Euler–Rayleigh sums for a confined well in five dimensions

(a) A particle in five dimensions is kept in r < 1, with ψ = 0 at r = 1. It has H = p² − λv, with ħ = 1 and v = 1 + 2r. Enclose the coupling λ₁ above which it has a negative level. Also bound the next such coupling λ₂ with the same symmetry.
(b) Enclose the coupling λ₁ above which it has a negative level with angular momentum ℓ = 1. The rest is as in (a).
(c) Enclose the coupling λ₁ above which it has a negative level with angular momentum ℓ = 2. The rest is as in (a).

Bounds are rounded outwards (lower ones down, upper ones up). Gaps and percentages come from the rounded numbers as printed.

(a) The lowest state f is radial. Here ∇²f = f″ + 4f′/r, with weight r⁴. The wall sets f(1) = 0. The regular solution of −∇²f = λvf is Σ(−λ)ᵏfₖ, with f₀ = 1, and each rⁿ in vfₖ puts rⁿ⁺²/((n + 2)(n + 5)) into fₖ₊₁. With cₖ = fₖ(1), Σ(−λ)ᵏcₖ is entire of order ½ and equals Π(1 − λ/λⱼ). Newton's identities give sₖ = Σλⱼ⁻ᵏ, and sₖ^(−1/k) < λ₁ < sₖ₋₁/sₖ.

Order 1:
  f₁ = r²/10 + r³/9
  c₁ = 1/10 + 1/9 = 19/90
  s₁ = c₁ = 19/90
so λ₁ ≥ 4.73.

Order 2:
  f₂ = r⁴/280 + 7r⁵/900 + r⁶/243
  c₂ = 1/280 + 7/900 + 1/243 = 5261/340200
  s₂ = c₁s₁ − 2c₂ = 361/8100 − 5261/170100 = 116/8505
so λ₁ ≥ 8.56 and λ₁ ≤ 15.48.

Order 3:
  f₃ = r⁶/15120 + 47r⁷/220500 + 239r⁸/1069200 + r⁹/13122
  c₃ = 1/15120 + 47/220500 + 239/1069200 + 1/13122 = 1023833/1768189500
  s₃ = c₁s₂ − c₂s₁ + 3c₃ = 1102/382725 − 99959/30618000 + 1023833/589396500 = 3186809/2357586000
so λ₁ ≥ 9.04 and λ₁ ≤ 10.1.

So 9.04 ≤ λ₁ ≤ 10.10, a gap of 12% of λ₁ itself. Numerically (uncertified) λ₁ ≈ 9.155. On the same scale the lower bounds 4.73, 8.56 and 9.04 miss it by 48%, 6.5% and 1.3%, and the upper bounds 15.48 and 10.10 by 69% and 10%.

Removing the first term from s₂, which works best, gives λ₂ ≥ (116/8505 − 1/10.1²)^(−1/2) ≥ 16.1, against about 28.8 (uncertified).

(b) Writing ψ = rYf(r), with Y a spherical harmonic, makes f a radial function in 7 dimensions, with ∇²f = f″ + 6f′/r and weight r⁶. The regular solution of −∇²f = λvf is Σ(−λ)ᵏfₖ, with f₀ = 1, and each rⁿ in vfₖ puts rⁿ⁺²/((n + 2)(n + 7)) into fₖ₊₁.

Order 1:
  f₁ = r²/14 + r³/12
  c₁ = 1/14 + 1/12 = 13/84
  s₁ = c₁ = 13/84
so λ₁ ≥ 6.46.

Order 2:
  f₂ = r⁴/504 + 19r⁵/4200 + r⁶/396
  c₂ = 1/504 + 19/4200 + 1/396 = 313/34650
  s₂ = c₁s₁ − 2c₂ = 169/7056 − 313/17325 = 11419/1940400
so λ₁ ≥ 13 and λ₁ ≤ 26.3.

Order 3:
  f₃ = r⁶/33264 + 107r⁷/1058400 + 401r⁸/3603600 + r⁹/24948
  c₃ = 1/33264 + 107/1058400 + 401/3603600 + 1/24948 = 128279/454053600
  s₃ = c₁s₂ − c₂s₁ + 3c₃ = 148447/162993600 − 4069/2910600 + 128279/151351200 = 50899/141261120
so λ₁ ≥ 14.05 and λ₁ ≤ 16.34.

So 14.05 ≤ λ₁ ≤ 16.34, a gap of 16% of λ₁ itself. Numerically (uncertified) λ₁ ≈ 14.339. On the same scale the lower bounds 6.46, 13.00 and 14.05 miss it by 55%, 9.3% and 2.0%, and the upper bounds 26.30 and 16.34 by 83% and 14%.

Removing the first term from s₂, which works best, gives λ₂ ≥ (11419/1940400 − 1/16.34²)^(−1/2) ≥ 21.6, against about 38.4 (uncertified).

(c) Writing ψ = r²Yf(r), with Y a spherical harmonic, makes f a radial function in 9 dimensions, with ∇²f = f″ + 8f′/r and weight r⁸. The regular solution of −∇²f = λvf is Σ(−λ)ᵏfₖ, with f₀ = 1, and each rⁿ in vfₖ puts rⁿ⁺²/((n + 2)(n + 9)) into fₖ₊₁.

Order 1:
  f₁ = r²/18 + r³/15
  c₁ = 1/18 + 1/15 = 11/90
  s₁ = c₁ = 11/90
so λ₁ ≥ 8.1.

Order 2:
  f₂ = r⁴/792 + 2r⁵/675 + r⁶/585
  c₂ = 1/792 + 2/675 + 1/585 = 4583/772200
  s₂ = c₁s₁ − 2c₂ = 121/8100 − 4583/386100 = 1777/579150
so λ₁ ≥ 18 and λ₁ ≤ 39.9.

Order 3:
  f₃ = r⁶/61776 + 163r⁷/2910600 + 67r⁸/1053000 + r⁹/42120
  c₃ = 1/61776 + 163/2910600 + 67/1053000 + 1/42120 = 181121/1135134000
  s₃ = c₁s₂ − c₂s₁ + 3c₃ = 1777/4738500 − 4583/6318000 + 181121/378378000 = 81923/638512875
so λ₁ ≥ 19.82 and λ₁ ≤ 23.92.

So 19.82 ≤ λ₁ ≤ 23.92, a gap of 20% of λ₁ itself. Numerically (uncertified) λ₁ ≈ 20.405. On the same scale the lower bounds 8.10, 18.00 and 19.82 miss it by 60%, 12% and 2.9%, and the upper bounds 39.90 and 23.92 by 96% and 17%.

Removing the first term from s₂, which works best, gives λ₂ ≥ (1777/579150 − 1/23.92²)^(−1/2) ≥ 27.5, against about 49.0 (uncertified).